Moment hierarchy for the spin-3/2 Heisenberg model on a partly diamond-decorated maple-leaf lattice, J = (0.4, 0.2, 0.5, 1)

Spins 3/2 sit on the infinite maple-leaf lattice with each bond of one kind replaced by a bonded pair of sites, each joined to both its ends. Its 2D cell has twelve sites (A1 to A6, B1 to B6), and A5(1,1) is A5 shifted by (1,1) cells. Each cell's 27 bonds form four symmetry classes:
class 1, J₁ = 0.4: A1–A5(1,1), A1–A6(0,1), A2–A3, A2–A4, A3–A4, A5–A6(−1,0) (original bonds, making triangles)
class 2, J₂ = 0.2: A1–B2, A1–B3, A2–B1, A2–B6, A3–B2, A3–B3, A4–B4, A4–B5, A5–B4, A5–B5, A6–B1, A6–B6 (making squares)
class 3, J₃ = 0.5: B1–B6, B2–B3, B4–B5 (making dimers)
class 4, J₄ = 1: A1–A2, A1–A4(1,1), A2–A5(1,0), A3–A5, A3–A6(0,1), A4–A6 (original bonds, making hexagons)
H = Σ J Sᵢ·Sⱼ counts each bond once, with ħ = 1. Bound the ground-state energy per site, e.

Bounds and proved ranges are rounded outwards (lower ends down, upper ends up). Gaps and percentages come from the printed numbers.

Let c₁, c₂, c₃, c₄ be the means of ⟨S·S⟩ over each class. Then e = 0.2 c₁ + 0.2 c₂ + 0.125 c₃ + 0.5 c₄. Adding angular momenta shows c₃ ≥ −15/4 on a bond, 2c₄ ≥ −6 on a two-arm star (A1, A2, A4(1,1)), 3c₁ ≥ −21/4 on a triangle (A1, A6(0,1), A5(1,1)) and 2c₂ + c₃ ≥ −21/4 on a triangle (A6, B1, B6). Multiplying by 0.025, 0.25, 1/15 and 0.1 and summing gives e ≥ −2.4688.

Any state bounds e from above. These repeat a unit along the given cell vectors, perhaps with commuting or disjoint gates on top, so that interval arithmetic can evaluate them on the infinite lattice.
optimized unit | repeated by | e ≤
24 unentangled spins | (1,2) (1,0) | −1.6162
24 spins with 54 commuting gates exp(−iθSᶻSᶻ), one a bond, in local axes | (1,2) (1,0) | −1.8960
two 8-site and four 2-site clusters | (1,2) (1,0) | −1.9752
two 8-site and four 2-site clusters joined by four 2-site gates | (1,2) (1,0) | −1.9807

The matrix ⟨P†Q⟩ over any list of operators is positive semidefinite in every state. A ground state averaged over symmetries keeps its energy, so entries can be equated under translations and 12 point operations, and many vanish or coincide by spin symmetries and time reversal. Optimizing over the remaining entries, or moments, is a semidefinite program, whose dual certificate is verified in interval arithmetic. Lists are centred on A1 and B1, with 1 included, and reach is the sum of an operator's sites' distances from the centre, in bonds. For example, with A1, A6(0,1), B2 as sites 0 to 2, the matrix's real part, summed over components, includes
P \ Q | S₀ | S₁ | S₂ | iS₀×S₁ | iS₀×S₂
S₀ | 15/4 | c₁ | c₂ | −c₁ | −c₂
S₁ | c₁ | 15/4 | ⟨S₁·S₂⟩ | c₁ | 0
S₂ | c₂ | ⟨S₁·S₂⟩ | 15/4 | 0 | c₂
iS₀×S₁ | −c₁ | c₁ | 0 | 225/16 − c₁ − ⟨(S₀·S₁)²⟩ | (15/4)⟨S₁·S₂⟩ − Re⟨(S₀·S₁)(S₀·S₂)⟩
iS₀×S₂ | −c₂ | 0 | c₂ | (15/4)⟨S₁·S₂⟩ − Re⟨(S₀·S₁)(S₀·S₂)⟩ | 225/16 − c₂ − ⟨(S₀·S₂)²⟩

rung | operators added (how many at each centre) | moments | e ≥ | relative gap to −1.9807 | uncertified c₁, c₂, c₃, c₄ | seconds
1 | Sᵢ to reach 1 (7+4) | 12 | −2.8324 | 43% | −1.88, −1.15, −2.83, −3.75 | <0.1
2 | Sᵢ to reach 2 (21+10) | 46 | −2.8324 | 43% | −1.88, −1.15, −2.83, −3.75 | <0.1
3 | Sᵢ·Sⱼ on bonds to reach 3 (28+13) | 165 | −2.8324 | 43% | −1.88, −1.15, −2.83, −3.75 | <0.1
4 | Sᵢ×Sⱼ on bonds to reach 3 (28+13) | 351 | −2.1620 | 9.2% | −1.22, −0.34, −3.45, −2.84 | 0.2
5 | rank-2 SᵢSⱼ on bonds to reach 3 (28+13) | 351 | −2.1611 | 9.1% | −1.22, −0.33, −3.45, −2.84 | 0.2
6 | products of spins two steps apart to reach 2 (81+21) | 1176 | −2.1296 | 7.5% | −1.20, −0.26, −3.51, −2.80 | 1
7 | three-spin products to reach 2 (60+12) | 1357 | −2.1243 | 7.2% | −1.17, −0.25, −3.51, −2.80 | 2
8 | Sᵢ to reach 5 (111+88); Sᵢ·Sⱼ on bonds to reach 4 (36+15); Sᵢ×Sⱼ on bonds to reach 4 (36+15); rank-2 SᵢSⱼ on bonds to reach 4 (36+15); products of spins two steps apart to reach 3 (117+45) | 4387 | −2.1078 | 6.4% | −1.15, −0.28, −3.47, −2.78 | 25
Rank 2 is the symmetric traceless part of the tensor product, and pairs two steps apart get all three products. Three-spin products live on connected triples, as Sᵢ(Sⱼ·Sₖ) and Sᵢ·(Sⱼ×Sₖ). The levels of a two-arm star require 2c₄ ≥ −6, but rungs 1, 2 and 3 have −7.50, −7.50 and −7.50. Rung 4 has −5.68.

Starting from rung 7's −2.1243, each group of operators is either dropped or extended by one shell, and the extensions' gains were used to choose rung 8:
operators | e ≥ if dropped | next reach (how many) | moments | e ≥ if extended
Sᵢ | −2.1755 | 3 (43+28) | 1744 | −2.1170
Sᵢ·Sⱼ on bonds | −2.1339 | 4 (36+15) | 1459 | −2.1242
Sᵢ×Sⱼ on bonds | −2.1547 | 4 (36+15) | 1530 | −2.1242
rank-2 SᵢSⱼ on bonds | −2.1243 | 4 (36+15) | 1632 | −2.1243
products of spins two steps apart | −2.1429 | 3 (117+45) | 1692 | −2.1232
three-spin products | −2.1296 | 3 (140+48) | 2662 | −2.1152
Dropping Sᵢ costs most, 0.0512 or 36% of that rung's gap. Of the extensions that were run, that of three-spin products gains most, 0.0091 or 6.3% of that rung's gap.

Rung 8 raises the −2.4688 worked out above to −2.1078, with a separate certificate that isn't printed. So −2.1078 ≤ e ≤ −1.9807, which is 0.3645 to 0.4916 below the unentangled state's −1.6162. Minimizing and maximizing a mean under rung 7 and e ≤ −1.9807 bounds it too.
symmetry-averaged mean | rung 8, uncertified | best trial state | proved range
c₁ | −1.147 | −0.617 | −1.556 to −0.254
c₂ | −0.281 | −0.433 | −1.441 to 0.351
c₃ | −3.469 | −3.084 | not run
c₄ | −2.777 | −2.771 | −2.913 to −2.335
S·S on A1–B4(1,1) (2 steps) | 0.247 | not run | −0.410 to 1.212
S·S on A1–A3 (2 steps) | 1.074 | not run | −0.284 to 1.887
S·S on A1–B4 (3 steps) | −0.006 | not run | −0.808 to 0.798
S·S on A1–B1(1,1) (3 steps) | −0.257 | not run | not run
S·S on A1–B2(1,0) (4 steps) | 0.249 | not run | not run

At other values of the spin S, rung 7 and a state with commuting gates, its repeating unit and angles chosen afresh for each row, give these bounds, beside the rung's uncertified means, all divided by S²:
S | e/S² ≥ | e/S² ≤ | relative gap | c₁ | c₂ | c₃ | c₄ | S·S on A1–B4(1,1)
1/2 | −1.3917 | −1.2345 | 13% | −0.57 | 0.00 | −3.00 | −1.81 | 0.00
1 | −1.0535 | −0.9142 | 15% | −0.52 | −0.01 | −1.99 | −1.40 | 0.01
2 | −0.8931 | −0.8094 | 10% | −0.52 | −0.17 | −1.34 | −1.18 | 0.15
5/2 | −0.8637 | −0.7902 | 9.3% | −0.51 | −0.20 | −1.22 | −1.14 | 0.18
3 | −0.8445 | −0.7777 | 8.6% | −0.51 | −0.22 | −1.14 | −1.11 | 0.20